Bounds on the spin states of a ligand-centred triangle of ions of spin 3/2, 1/2 and 1/2, with a hole

The cluster has seven orbitals and eight electrons, with model parameters in eV:
- ion A: orbitals d₁, d₂ and d₃ at ε = −6.8; U = 5, J = 0.8
- ions B and C: orbital d₁ at ε = 0; U = 5
- ligand L: orbitals x and y at ε = −8; U = 4, J = 0.8
Each atom has Σ εᵢnᵢ + U Σ nᵢ↑nᵢ↓, plus Kanamori's (U − 5J/2)nᵢnⱼ − 2J Sᵢ·Sⱼ + J(c†ᵢ↑c†ᵢ↓cⱼ↓cⱼ↑ + h.c.) for each pair of its orbitals. The hopping −t Σσ (c†ᵢσ cⱼσ + h.c.) has t = 0.6 for A(d₁)–L(x); t = −0.3 for B(d₁)–L(x) and C(d₁)–L(x); t = 0.52 for B(d₁)–L(y); t = −0.52 for C(d₁)–L(y).

E(S) is this finite model's lowest energy with total spin S, measured from −28.6 eV, the rounded minimum without hopping. Which spin is lowest, and how much of the Hilbert space does a proof need?

Bounds are rounded outwards (lower ones down, upper ones up, after a tiny safety margin that can shift even round values). Unless stated otherwise, differences and percentages come from the printed numbers.

Write n(s) for an atom with n electrons and spin s. The atomic multiplets used below are
- A: 2(1) at −11; 3(3/2) at −12.6; 3(1/2) at −10.2; 4(1) at −7.6
- B and C: 0(0) at 0; 1(1/2) at 0; 2(0) at 5
- L: 2(1) at −14.4; 2(0) at −12.8 and −11.2; 3(1/2) at −16; 4(0) at −16

Sort the states of spin S into classes by the multiplet on each atom, merging classes that differ by a symmetry of the bond pattern. If a state's parts have lengths xₖ, then ⟨H⟩ ≥ Σ fₖxₖ² − 2Σ τₖₗxₖxₗ, where fₖ is class k's atomic energy and τₖₗ, for l < k, is the norm of the hopping between two classes. So this comparison matrix's lowest eigenvalue bounds E(S) from below. H also conserves the parity of the electron count in each of {A(d₁), B(d₁), C(d₁), L(x), L(y)}, A(d₂) and A(d₃), so each parity sector can have its own matrix, and E(S) is at least the least of their bounds. Numerically a lowest state lies in (even, odd, odd) for S = 1 and 3. There the matrix has 39 classes for S = 1 and three classes for S = 3, of which the table lists the main ones.

class | A B C L | f | τ to earlier rows, S = 1 | τ to earlier rows, S = 3 | x² at the bound, S = 1 | true weight
1 | 3(3/2) 1(1/2) 0(0) 4(0) | 0 | – | no such state | 0.380 | 0.464
2 | 3(3/2) 1(1/2) 1(1/2) 3(1/2) | 0 | 0.949 to 1 | – | 0.538 | 0.505
3 | 2(1) 1(1/2) 1(1/2) 4(0) | 1.6 | 0.693 to 2 | no such state | 0.039 | 0.007
4 | 3(1/2) 1(1/2) 0(0) 4(0) | 2.4 | – | no such state | 0.001 | <10⁻⁵
5 | 3(1/2) 1(1/2) 1(1/2) 3(1/2) | 2.4 | 0.490 to 3, 0.949 to 4 | no such state | 0.004 | 0.0002
6 | 3(3/2) 2(0) 0(0) 3(1/2) | 5 | 0.600 to 1 | no such state | 0.006 | 0.006
7 | 4(1) 1(1/2) 0(0) 3(1/2) | 5 | 0.600 to 1, 0.600 to 4 | no such state | 0.008 | 0.006
8 | 2(1) 2(0) 1(1/2) 3(1/2) | 6.6 | 0.849 to 3 | no such state | 0.001 | 0.0002
9 | 3(3/2) 2(0) 1(1/2) 2(1) | 6.6 | 0.735 to 2, 0.735 to 6, 0.693 to 8 | 0.735 to 2 | 0.007 | 0.003
10 | 4(1) 1(1/2) 1(1/2) 2(1) | 6.6 | 0.600 to 2, 0.600 to 5, 1.04 to 7 | 0.600 to 2 | 0.005 | 0.003
11 | 3(3/2) 2(0) 1(1/2) 2(0) | 8.2 | 0.735 to 2, 0.424 to 6, 0.424 to 8 | no such state | 0.004 | 0.003
12 | 4(1) 1(1/2) 1(1/2) 2(0) | 8.2 | 0.490 to 2, 0.346 to 5, 0.600 to 7 | no such state | 0.002 | 0.0006
13 | 3(3/2) 2(0) 1(1/2) 2(0) | 9.8 | 0.671 to 2, 0.424 to 6, 0.424 to 8 | no such state | 0.002 | 0.002
14 | 4(1) 1(1/2) 1(1/2) 2(0) | 9.8 | 0.490 to 2, 0.346 to 5, 0.600 to 7 | no such state | 0.002 | 0.0002
the rest | … | … | … | … | 0.001 | 0.0002

With their entries unrounded, the whole matrices' lowest eigenvalues are at least −1.292 and −0.134. Next, keep all states below a cut in f. Alone they give an upper bound. Keeping their coupling to the rest, whose own block is replaced by floors from its comparison matrix, gives a lower bound. For S = 1 the cuts keep 8, 54, 115, 301 and 467 of 588 states. The last row is a verified diagonalization, and the others took 3.9 s in all.

method | E(0) | E(1) | E(2) | E(3)
classes by charge alone | ≥ −0.884 | ≥ −1.340 | ≥ −1.304 | ≥ −0.134
classes by multiplet | ≥ −0.459 | ≥ −1.300 | ≥ −1.284 | ≥ −0.134
classes by multiplet and parity | ≥ −0.441 | ≥ −1.292 | ≥ −1.280 | ≥ −0.134
cut at 1 eV | [−0.441, 0.001] | [−1.292, −0.949] | [−1.280, −0.949] | [−0.081, 0.001]
cut at 3 eV | [−0.441, −0.270] | [−1.270, −0.961] | [−1.173, −0.949] | [−0.081, 0.001]
cut at 6 eV | [−0.441, −0.270] | [−1.167, −1.021] | [−1.133, −1.011] | [−0.081, 0.001]
cut at 10 eV | [−0.409, −0.406] | [−1.124, −1.120] | [−1.104, −1.101] | [−0.081, −0.080]
cut at 16 eV | [−0.409, −0.407] | [−1.123, −1.121] | [−1.104, −1.102] | [−0.081, −0.080]
all states | [−0.4081, −0.4080] | [−1.1228, −1.1227] | [−1.1031, −1.1030] | [−0.0810, −0.0809]

For S = 1 the multiplet bound in the sector shown misses the last row's upper end by 0.1693 eV, or 15% of |E(1)|, which measures the gain from hopping. Making the true state's couplings between classes all negative accounts for <0.1% of the unrounded slack; that part is interference around loops of classes. The ground state is a triplet, and the quintet is 19.6 to 19.8 meV higher. Given its upper bound, the rows down to the cut at 10 eV already exclude the other spins shown.

With every hopping scaled, the bound by multiplet and parity and a numerical eigenvector give these brackets.

factor | E(0) | E(1) | E(2) | E(3) | width/|E(1)|
0.25 | [−0.0283, −0.0271] | [−0.260, −0.248] | [−0.260, −0.247] | [−0.0086, −0.0051] | 4.8%
0.5 | [−0.1121, −0.1069] | [−0.563, −0.518] | [−0.562, −0.514] | [−0.034, −0.020] | 8.7%
1.5 | [−1.020, −0.863] | [−2.191, −1.807] | [−2.132, −1.759] | [−0.294, −0.179] | 21%
2 | [−1.945, −1.437] | [−3.269, −2.569] | [−3.098, −2.475] | [−0.507, −0.312] | 27%